Anticommuting sets for five Pauli strings on four qubits

Each site has a spin ½ with Pauli matrices X, Y, Z, and a string is a product of these. Enclose the lowest eigenvalue E₀ of
  (a) H = −3Z₁X₃ − 2Z₁X₄ − 4X₁Y₄ − 2X₁Z₂Y₄ + 2Z₁X₃Z₄
  (b) H = −Z₁X₃ + 2Z₁X₄ + X₁Y₄ − 2X₁Z₂Y₄ + 2Z₁X₃Z₄
  (c) H = −3Z₁X₃ + Z₁X₄ + 3X₁Y₄ + 2X₁Z₂Y₄ + 3Z₁X₃Z₄

Bounds are rounded outwards (lower ones down, upper ones up). Percentages come from the rounded numbers as printed.

(a) Giving each term its own lowest eigenvalue, E₀ ≥ −13. These terms anticommute:
  Z₁X₃ with X₁Y₄, X₁Z₂Y₄
  Z₁X₄ with Z₁X₃Z₄
A sum Σ aP of mutually anticommuting strings squares to Σ a², so it is at least −√(Σ a²). Splitting the terms into such groups,
  −3Z₁X₃ − 4X₁Y₄ ≥ −√(9 + 16) = −5
  −2Z₁X₄ + 2Z₁X₃Z₄ ≥ −√(4 + 4) = −2√2
  −2X₁Z₂Y₄ ≥ −2
and E₀ ≥ −7 − 2√2 ≥ −9.8285.

Putting a = ⟨P⟩ gives Σ⟨P⟩² ≤ 1 on any such set. These inequalities can be added with weights, even where the sets overlap. The weighted sets
  4 × {Z₁X₄, Z₁X₃Z₄}
  6 × {Z₁X₃, X₁Y₄}
  3 × {Z₁X₃, X₁Z₂Y₄}
add up to 9⟨Z₁X₃⟩² + 4⟨Z₁X₄⟩² + 6⟨X₁Y₄⟩² + 3⟨X₁Z₂Y₄⟩² + 4⟨Z₁X₃Z₄⟩² ≤ 13. By Cauchy–Schwarz, with each squared coupling divided by its coefficient in that sum,
  ⟨H⟩² ≤ 13·(9/9 + 4/4 + 16/6 + 4/3 + 4/4) = 91,
so E₀ ≥ −√91 ≥ −9.5394.

For an upper bound, start from the uniform mixture with Z₁X₄ = X₁Y₄ = X₁Z₂Y₄ = 1. With c = cos θ and s = sin θ, U = exp(iθG/2) has U†PU = cP + i·sPG if P anticommutes with G. Apply U in turn for
  G = X₃Y₄, c₁ = 21/29, s₁ = −20/29
  G = Y₁X₃Y₄, c₂ = 15/17, s₂ = 8/17
Only products of the fixed strings have nonzero means in the starting state, so ⟨Z₁X₃⟩ = s₂ = 8/17, ⟨Z₁X₄⟩ = c₁ = 21/29, ⟨X₁Y₄⟩ = ⟨X₁Z₂Y₄⟩ = c₂ = 15/17, ⟨Z₁X₃Z₄⟩ = s₁ = −20/29. This gives ⟨H⟩ = −3·(8/17) − 2·(21/29) − 4·(15/17) − 2·(15/17) + 2·(−20/29) = −4700/493 ≤ −9.5334.

Hence −9.5394 ≤ E₀ ≤ −9.5334, a gap of 0.063% of the trial energy's depth below the spectrum's mean (at 0). Numerically (uncertified) E₀ ≈ −9.53663, so the upper bound has 54% of the slack.

(b) Term by term, E₀ ≥ −8. Grouping the terms,
  −Z₁X₃ − 2X₁Z₂Y₄ ≥ −√(1 + 4) = −√5
  2Z₁X₄ + 2Z₁X₃Z₄ ≥ −√(4 + 4) = −2√2
  X₁Y₄ ≥ −1
and E₀ ≥ −1 − 2√2 − √5 ≥ −6.0645.

The weighted sets
  8 × {Z₁X₄, Z₁X₃Z₄}
  3 × {Z₁X₃, X₁Y₄}
  6 × {Z₁X₃, X₁Z₂Y₄}
add up to 9⟨Z₁X₃⟩² + 8⟨Z₁X₄⟩² + 3⟨X₁Y₄⟩² + 6⟨X₁Z₂Y₄⟩² + 8⟨Z₁X₃Z₄⟩² ≤ 17. By Cauchy–Schwarz,
  ⟨H⟩² ≤ 17·(1/9 + 4/8 + 1/3 + 4/6 + 4/8) = 323/9,
so E₀ ≥ −5.9908.

For an upper bound, take these blocks side by side (unnormalized, with Z = 1 on ↑):
  3|↑↓↑⟩ − 7|↑↓↓⟩ − 5i|↓↓↑⟩ − 2i|↓↓↓⟩ on sites 1, 2 and 4, with ⟨Z₁⟩ = 1/3, ⟨X₁Y₄⟩ = −82/87, ⟨Z₁X₄⟩ = −62/87, ⟨Z₁Z₄⟩ = −61/87, ⟨X₁Z₂Y₄⟩ = 82/87
  |↑⟩ + |↓⟩ on site 3, with ⟨X₃⟩ = 1
A term's mean is the product of its parts' means in the blocks. This gives ⟨H⟩ = −1/3 + 2·(−62/87) − 82/87 − 2·(82/87) + 2·(−61/87) = −521/87 ≤ −5.9885.

Hence −5.9908 ≤ E₀ ≤ −5.9885, a gap of 0.038% of the trial energy's depth below the spectrum's mean (at 0). Numerically E₀ ≈ −5.99070, so the upper bound has 96% of the slack.

(c) Term by term, E₀ ≥ −12. Grouping the terms,
  −3Z₁X₃ + 3X₁Y₄ ≥ −√(9 + 9) = −3√2
  Z₁X₄ + 3Z₁X₃Z₄ ≥ −√(1 + 9) = −√10
  2X₁Z₂Y₄ ≥ −2
and E₀ ≥ −2 − 3√2 − √10 ≥ −9.4050.

The weighted sets
  3 × {Z₁X₄, Z₁X₃Z₄}
  3 × {Z₁X₃, X₁Y₄}
  2 × {Z₁X₃, X₁Z₂Y₄}
add up to 5⟨Z₁X₃⟩² + 3⟨Z₁X₄⟩² + 3⟨X₁Y₄⟩² + 2⟨X₁Z₂Y₄⟩² + 3⟨Z₁X₃Z₄⟩² ≤ 8. By Cauchy–Schwarz,
  ⟨H⟩² ≤ 8·(9/5 + 1/3 + 9/3 + 4/2 + 9/3) = 1216/15,
so E₀ ≥ −9.0038.

For an upper bound, start from the uniform mixture with Z₁X₃Z₄ = X₁Y₄ = X₁Z₂Y₄ = −1. Apply U in turn for
  G = Y₁X₃Y₄, c₁ = 15/17, s₁ = −8/17
  G = X₃Y₄, c₂ = 24/25, s₂ = −7/25
Then ⟨Z₁X₃⟩ = −s₁ = 8/17, ⟨Z₁X₄⟩ = s₂ = −7/25, ⟨X₁Y₄⟩ = ⟨X₁Z₂Y₄⟩ = −c₁ = −15/17, ⟨Z₁X₃Z₄⟩ = −c₂ = −24/25. This gives ⟨H⟩ = −3·(8/17) − 7/25 + 3·(−15/17) + 2·(−15/17) + 3·(−24/25) = −3818/425 ≤ −8.9835.

Hence −9.0038 ≤ E₀ ≤ −8.9835, a gap of 0.23% of the trial energy's depth below the spectrum's mean (at 0). Numerically E₀ ≈ −8.9932, so the lower bound has 52% of the slack.